Casimir bounds for Ni₁₂ as a 12-site fragment of the face-centred cubic lattice

All 12 sites are Ni²⁺ (s = 1). H = Σ J Sᵢ·Sⱼ over 24 bonds (model values, cm⁻¹):
J = 10 on the path 5–6–…–10, 1–2, 1–5, 1–6, 1–7, 2–3, 2–6, 2–7, 2–8, 3–4, 3–7, 3–8, 3–9, 4–8, 4–9, 4–10, 5–11, 6–11, 9–12, 10–12
Bound E₀, the lowest of its 531,441 energies, by splitting H into solvable pieces.

Bounds, including those in the coupled state's steps, are rounded outwards (lower ones down, upper ones up). Gaps, the slack and its shares come from the printed numbers.

If H is a sum of pieces, E₀ is at least the sum of their lowest eigenvalues. S(A) sums the spins on the sites A, so S(A)² = Σ s(s+1) + 2Σ Sᵢ·Sⱼ. Two such spins of sizes a and b, coupled to c (written a ⊗ b → c), have S(A)·S(B) = [c(c+1) − a(a+1) − b(b+1)]/2. Images are under the 8 symmetries generated by (1 4)(2 3)(5 10)(6 9)(7 8)(11 12) and (3 8).

Minimizing each bond, E₀ ≥ −24×10×1×(1 + 1) = −480. That would need S₂·S(1,3,6,7,8) = −5×2 = −10, below its minimum −6.

A star is a site with some of its neighbours. A linear program shares the couplings among stars:
  5 S₂·S(1,3,6,7,8) ≥ −5×1×(5 + 1) = −30; likewise S₃·S(2,4,7,8,9), S₇·S(1,2,3,6,8) and S₈·S(2,3,4,7,9)
  5 S₆·S(1,2,5,7,11) ≥ −5×1×(5 + 1) = −30; likewise S₉·S(3,4,8,10,12)
  5 S₁·S(2,5,6,7) ≥ −5×1×(4 + 1) = −25; likewise S₄·S(3,8,9,10)
  5 S₅·S(1,6,11) ≥ −5×1×(3 + 1) = −20; likewise S₁₀·S(4,9,12)
  5 S₁₁·S(5,6) ≥ −5×1×(2 + 1) = −15; likewise S₁₂·S(9,10)
Pairs in several pieces get their full J: 2×5 = 10 on 1–2, 1–5, 1–6, 2–3, 2–6, 2–7, 5–6, 5–11, 6–11 (and pairs equivalent by symmetry). So E₀ ≥ −4×30 − 2×30 − 2×25 − 2×20 − 2×15 = −300. No weights do better: ⟨Sᵢ·Sⱼ⟩ = −1.5 on 1–2, 1–7, 2–6, 3–4, 3–9, 4–8, 6–7, 8–9; −1 on 1–5, 1–6, 2–3, 2–7, 2–8, 3–7, 3–8, 4–9, 4–10, 5–6, 6–11, 7–8, 9–10, 9–12; −2 on 5–11, 10–12 obeys all such inequalities at this energy. But it makes S(1,2,6,7)² = 8 + 2×(−4×1.5 − 2×1) = −8, below its minimum 0.

Adding triangles and tetrahedra:
  5 S(1,2,6,7)² ≥ 0; likewise S(3,4,8,9)²
  5 S₂·S(3,8) ≥ −5×1×(2 + 1) = −15; likewise S₃·S(2,7), S₇·S(3,8) and S₈·S(2,7)
  5 S(5,6,11)² ≥ 0; likewise S(9,10,12)²
  10 S₁·S₅ ≥ −10×1×(1 + 1) = −20; likewise S₄·S₁₀
Pairs in several pieces get their full J: 2×5 = 10 on 2–3 (and pairs equivalent by symmetry). Subtract the squares' s(s+1) terms, 70×2 = 140. So E₀ ≥ −4×15 − 2×20 − 140 = −240. Bicliques such as S(2,7)·S(1,3,6,8) gain nothing.

S(A)², S(B)² and S(A)·S(B) commute, so mixed pieces are solvable too, bonded or not:
  5 S(2,7)·S(1,3,6,8) + 3.75 S(2,7)² is least at 2 ⊗ 4 → 2: 5×(−10) + 3.75×6 = −27.5 [2 images]
  3.75 S₆·S(1,2,5,7,11) + 0.625 S(1,2,5,7,11)² is least at 1 ⊗ 3 → 2: 3.75×(−4) + 0.625×12 = −7.5 [2 images]
  3.75 S₁·S(2,5,6,7) + 0.625 S(2,5,6,7)² is least at 1 ⊗ 3 → 2: 3.75×(−4) + 0.625×12 = −7.5 [2 images]
  5 S₅·S(1,6,11) + 1.25 S(1,6,11)² is least at 1 ⊗ 2 → 1: 5×(−3) + 1.25×6 = −7.5 [2 images]
  −3.75 S₁·S₁₁ ≥ −3.75×1×1 = −3.75; likewise S₄·S₁₂
  −2.5 S₂·S₅ ≥ −2.5×1×1 = −2.5; likewise S₃·S₁₀, S₅·S₇ and S₈·S₁₀
  −1.25 S₂·S₁₁ ≥ −1.25×1×1 = −1.25; likewise S₃·S₁₂, S₇·S₁₁ and S₈·S₁₂
  3.75 S₅·S₁₁ ≥ −3.75×1×(1 + 1) = −7.5; likewise S₁₀·S₁₂
  3.75 S₆·S₁₁ ≥ −3.75×1×(1 + 1) = −7.5; likewise S₉·S₁₂
Pairs in several pieces get their full J: 5 + 3.75 + 1.25 = 10 on 1–2, 1–5, 2–6, 5–6, 5–11; 2×3.75 + 2.5 = 10 on 1–6, 6–11; 2.5 + 1.25 − 3.75 = 0 on 1–11; 2×5 = 10 on 2–3; 2×1.25 − 2.5 = 0 on 2–5; 7.5 + 2×1.25 = 10 on 2–7; 1.25 − 1.25 = 0 on 2–11 (and pairs equivalent by symmetry). Subtract the squares' s(s+1) terms, 33.75×2 = 67.5. So E₀ ≥ −2×27.5 − 2×7.5 − 2×7.5 − 2×7.5 − 2×3.75 − 4×2.5 − 4×1.25 − 2×7.5 − 2×7.5 − 67.5 = −220.

Any state's mean energy bounds E₀ from above. A collinear state with 2, 4, 5, 7, 9 down frustrates 1–6, 2–7, 3–8, 4–9, 6–11, 10–12 and gives −18×10 + 6×10 = −120. In a coupled state Sᵢ acts as gᵢS(A) (projection theorem), with g = 1 at first. Joining A to B adds the energy K times the product S(A)·S(B), where K = Σ J gᵢgⱼ over the bonds between them:
  Align S(2,7) to 2: g = 1/2, inner bonds 10×1 = 10.
  Align S(3,8) to 2: g = 1/2, inner bonds 10×1 = 10.
  S₁₀ with S₁₂, 1 ⊗ 1 → 1: product (2 − 2 − 2)/2 = −1, K = 10, energy −10; g scales by 1/2 and 1/2.
  S₅ with S₁₁, 1 ⊗ 1 → 1: product (2 − 2 − 2)/2 = −1, K = 10, energy −10; g scales by 1/2 and 1/2.
  S(2,7) with S(5,11), 2 ⊗ 1 → 3: product (12 − 6 − 2)/2 = 2, K = 0, energy 0; g scales by (6 + 2)/12 = 2/3 and 1/3.
  S(3,8) with S(10,12), 2 ⊗ 1 → 3: product (12 − 6 − 2)/2 = 2, K = 0, energy 0; g scales by (6 + 2)/12 = 2/3 and 1/3.
  S(2,5,7,11) with S₆, 3 ⊗ 1 → 2: product (6 − 12 − 2)/2 = −4, K = 2×10×(1/3) + 2×10×(1/6) = 10, energy −40; g scales by (12 − 4)/6 = 4/3 and −1/3.
  S(3,8,10,12) with S₉, 3 ⊗ 1 → 2: product (6 − 12 − 2)/2 = −4, K = 2×10×(1/3) + 2×10×(1/6) = 10, energy −40; g scales by (12 − 4)/6 = 4/3 and −1/3.
  S(2,5,6,7,11) with S₄, 2 ⊗ 1 → 3: product (12 − 6 − 2)/2 = 2, K = 0, energy 0; g scales by (6 + 2)/12 = 2/3 and 1/3.
  S₁ with S(3,8,9,10,12), 1 ⊗ 2 → 3: product (12 − 2 − 6)/2 = 2, K = 0, energy 0; g scales by (2 + 2)/12 = 1/3 and 2/3.
  S(1,3,8,9,10,12) with S(2,4,5,6,7,11), 3 ⊗ 3 → 0: product (0 − 12 − 12)/2 = −12, K = 4×10×(8/27)×(1/3) + 2×10×(4/27)×(1/3) + 2×10×(−2/9)×(1/3) + 4×10×(8/27)×(8/27) = 5080/729, energy < −83.62.
So E₀ ≤ 2×10 − 2×10 − 2×40 − 83.62 = −163.62, with S = 0.

method | certified E₀ | relative gap to −180.26
24 bonds | ≥ −480.00 | 166%
+ 188 stars | ≥ −300.00 | 66%
+ 19 triangles and tetrahedra | ≥ −240.00 | 33%
+ 35 bicliques | ≥ −240.00 | 33%
22 pieces as above | ≥ −220.00 | 22%
best mixed pieces found on pairs, ≤ 6 connected sites, stars or bicliques (0.2 s) | ≥ −196.60 | 9.1%
SDP, ⟨O†O⟩ ≥ 0 for O linear in the spins (26 moments, <0.1 s) | ≥ −259.04 | 44%
SDP, O quadratic (654 moments, 0.7 s) | ≥ −183.39 | 1.7%
collinear | ≤ −120.00 | 33%
coupled | ≤ −163.62 | 9.2%
matrix-product state (67 multiplets kept, S = 0, 2 s) | ≤ −180.26 | 0

Uncertified ⟨Sᵢ·Sⱼ⟩, averaged over images, in the matrix-product state (coupled state in brackets): −1.149 (−1.185) on 1–2, −1.323 (−0.593) on 1–5, 0.493 (0.889) on 1–6, −1.203 (−1.053) on 2–3, −1.017 (−1.333) on 2–6, 1.000 (1.000) on 2–7, −0.330 (−0.667) on 5–6, −1.135 (−1.000) on 5–11, −0.982 (−0.667) on 6–11. The last split's slack, −180.26 + 220 = 39.74, divides among its pieces by how far their means in that state (from unrounded correlations) exceed their minima:
piece | mean | minimum | share with images
5 S(2,7)·S(1,3,6,8) + 3.75 S(2,7)² | −23.2 | −27.5 | 22%
3.75 S₆·S₁₁ | −3.7 | −7.5 | 19%
3.75 S₅·S₁₁ | −4.26 | −7.5 | 16%
−1.25 S₂·S₁₁ | −0.01 | −1.25 | 12%
−3.75 S₁·S₁₁ | −1.6 | −3.75 | 11%
−2.5 S₂·S₅ | −1.68 | −2.5 | 8%
5 S₅·S(1,6,11) + 1.25 S(1,6,11)² | −6.57 | −7.5 | 5%
3.75 S₁·S(2,5,6,7) + 0.625 S(2,5,6,7)² | −6.75 | −7.5 | 4%
3.75 S₆·S(1,2,5,7,11) + 0.625 S(1,2,5,7,11)² | −6.89 | −7.5 | 3%